Quantum free energy of scalar vibrations on a three-dimensional net with coordination 4 and 7 at T = 1/10

The infinite net has sites A, B and C in each cell (r₁,r₂,r₃). The bonds are A–A(1,0,0), A–B, A–C(0,0,−1), B–B(1,0,0), B–B(0,1,0), B–C, B–C(0,1,0), C–C(1,0,0), C–C(0,1,0) and their translates, where a bare letter means cell 0. Each site has one displacement u, with mass 1. Bonds have energy ½κ(u − u′)², with κ = 1 on every bond. With ħ and Boltzmann's constant 1, bound W, the excess of the quantum over the classical free energy per mode.

Bounds are rounded outwards (lower ones down, upper ones up), and the gaps between them come from the printed numbers.

W is the mean of g = T ln(sinh y/y), y = 5√x, over the eigenvalues x = ω² of D, the matrix of force constants. As a sum of T ln(1 + x/ν²) over Matsubara frequencies ν, g(x) has derivatives of alternating sign. The absolute entries of D map the site weights (1, 2, 2) to (10, 27, 27), at most 27/2 times as much, so x ≤ 27/2.

Summing the squares in a row of Dᵏ gives the diagonal of D²ᵏ.
At A, D²: 4² + 4×1² = 20; D⁴: 20² + 2×11² + 2×8² + 4×2² + 10×1² = 796; D⁶: 118² + 2×105² + 2×57² + 4×33² + 4×17² + 4×16² + 2×12² + 20×3² + 6×2² + 10×1² = 49510.
At B and C, D²: 7² + 7×1² = 56; D⁴: 56² + 2×14² + 2×13² + 2×12² + 11² + 12×2² + 9×1² = 4332; D⁶: 481² + 2×165² + 2×143² + 2×122² + 105² + 4×39² + 2×38² + 4×36² + 2×33² + 2×21² + 3×18² + 2×17² + 2×16² + 4×6² + 26×3² + 4×2² + 10×1² = 387184.

For k = 0, 1, …, the moments mₖ = ⟨xᵏ⟩ begin 1, 6, 44, 360, 9460/3, 28936, 274626, 8020940/3. The means of (27/2 − x)xᵏ begin 15/2, 37, 234, 5120/3, 13634, 116010.

A Gauss, Radau or Lobatto rule replaces the spectrum by a few weighted nodes with the same moments up to order K, fixing none, one or both ends of x's range as nodes. The others are the roots of a polynomial that is orthogonal under the weight which vanishes at those ends. The rule integrates a Hermite interpolant of g, whose remainder has one sign, so rules with a node at 0 give lower bounds and the others upper bounds.
K = 1: Lobatto gives (5/9) g(0) + (4/9) g(27/2), so W ≥ 0.656.
   Gauss gives g(6), so W ≤ 0.905.
K = 2: Radau gives (2/11) g(0) + (9/11) g(22/3), so W ≥ 0.837.
   Radau gives (225/257) g(74/15) + (32/257) g(27/2) ≈ 0.701 + 0.184, so W ≤ 0.885.
K = 3: Lobatto gives (386/3159) g(0) + 0.8153 g(234/37) + 0.06250 g(27/2) ≈ 0 + 0.762 + 0.092, so W ≥ 0.854.
   Gauss, from the roots of x² − 12x + 28, gives 0.5000 g(6 − 2√2) + 0.5000 g(6 + 2√2) ≈ 0.3012 + 0.5732, so W ≤ 0.875.
K = 4: Radau, from the roots of 12x² − 165x + 490, gives (2/35) g(0) + 0.56648 g(4.3388) + 0.376376 g(9.41120) ≈ 0 + 0.41798 + 0.44846, so W ≥ 0.8664.
   Radau, from the roots of 579x² − 6213x + 12586, gives 0.40410 g(2.7103) + 0.57300 g(8.0202) + 0.02290 g(27/2) ≈ 0.21944 + 0.61978 + 0.03382, so W ≤ 0.8731.
K = 5: Lobatto, from the roots of 5394x² − 67563x + 178486, gives 0.0419205 g(0) + 0.490504 g(3.7863) + 0.455702 g(8.7392) + 0.0118736 g(27/2) ≈ 0 + 0.3316 + 0.5193 + 0.0175, so W ≥ 0.8684.
   Gauss, from the roots of 6x³ − 108x² + 551x − 714, gives 0.247423 g((36 − √582)/6) + (49/97) g(6) + 0.24742 g((36 + √582)/6) ≈ 0.10863 + 0.45711 + 0.30613, so W ≤ 0.8719.
K = 6: Radau, from the roots of 14994x³ − 297924x² + 1762389x − 2928926, gives 0.02233 g(0) + 0.32794 g(2.8018) + 0.456334 g(6.77093) + 0.193397 g(10.2968) ≈ 0 + 0.18206 + 0.44500 + 0.24321, so W ≥ 0.8702.
   Radau, from the roots of 2121210x³ − 35476692x² + 165770649x − 193622198, gives 0.2054 g(1.763) + 0.47662 g(5.4331) + 0.31342 g(9.5285) + 0.004592 g(27/2) ≈ 0.08324 + 0.40540 + 0.37624 + 0.00678, so W ≤ 0.8717.

Gaps are relative to the last row's midpoint, W ≈ 0.871, and some odd K are skipped.
K | W ≥ | W ≤ | gap/W
6 | 0.8702 | 0.8717 | 0.17%
7 | 0.87063 | 0.87144 | 0.093%
8 | 0.87101 | 0.87139 | 0.044%
10 | 0.87118 | 0.87131 | 0.015%
12 | 0.871232 | 0.871277 | 0.0052%
14 | 0.871249 | 0.871266 | 0.0020%
16 | 0.8712556 | 0.8712621 | 0.00075%
These rules and 16 exact moments took 0.1 s. The Wigner–Kirkwood series begins 5/2 − 275/18 + 12500/63 − 7390625/2268 ≈ −3073, with growing terms. At K = 8, knowing only x ≤ 27 gives W ≤ 0.87142, and having no ceiling W ≤ 0.87144, which multiply the gap by 1.1 and 1.1.

The derivatives of √x and ln x alternate too, so the K = 16 rules put the zero-point energy per mode at 1.18302 ≤ ⟨ω⟩/2 ≤ 1.18322. For the classical free energy T⟨ln(ω/T)⟩ they give only the upper bound 0.3120, since the lower rule has a node at ω = 0.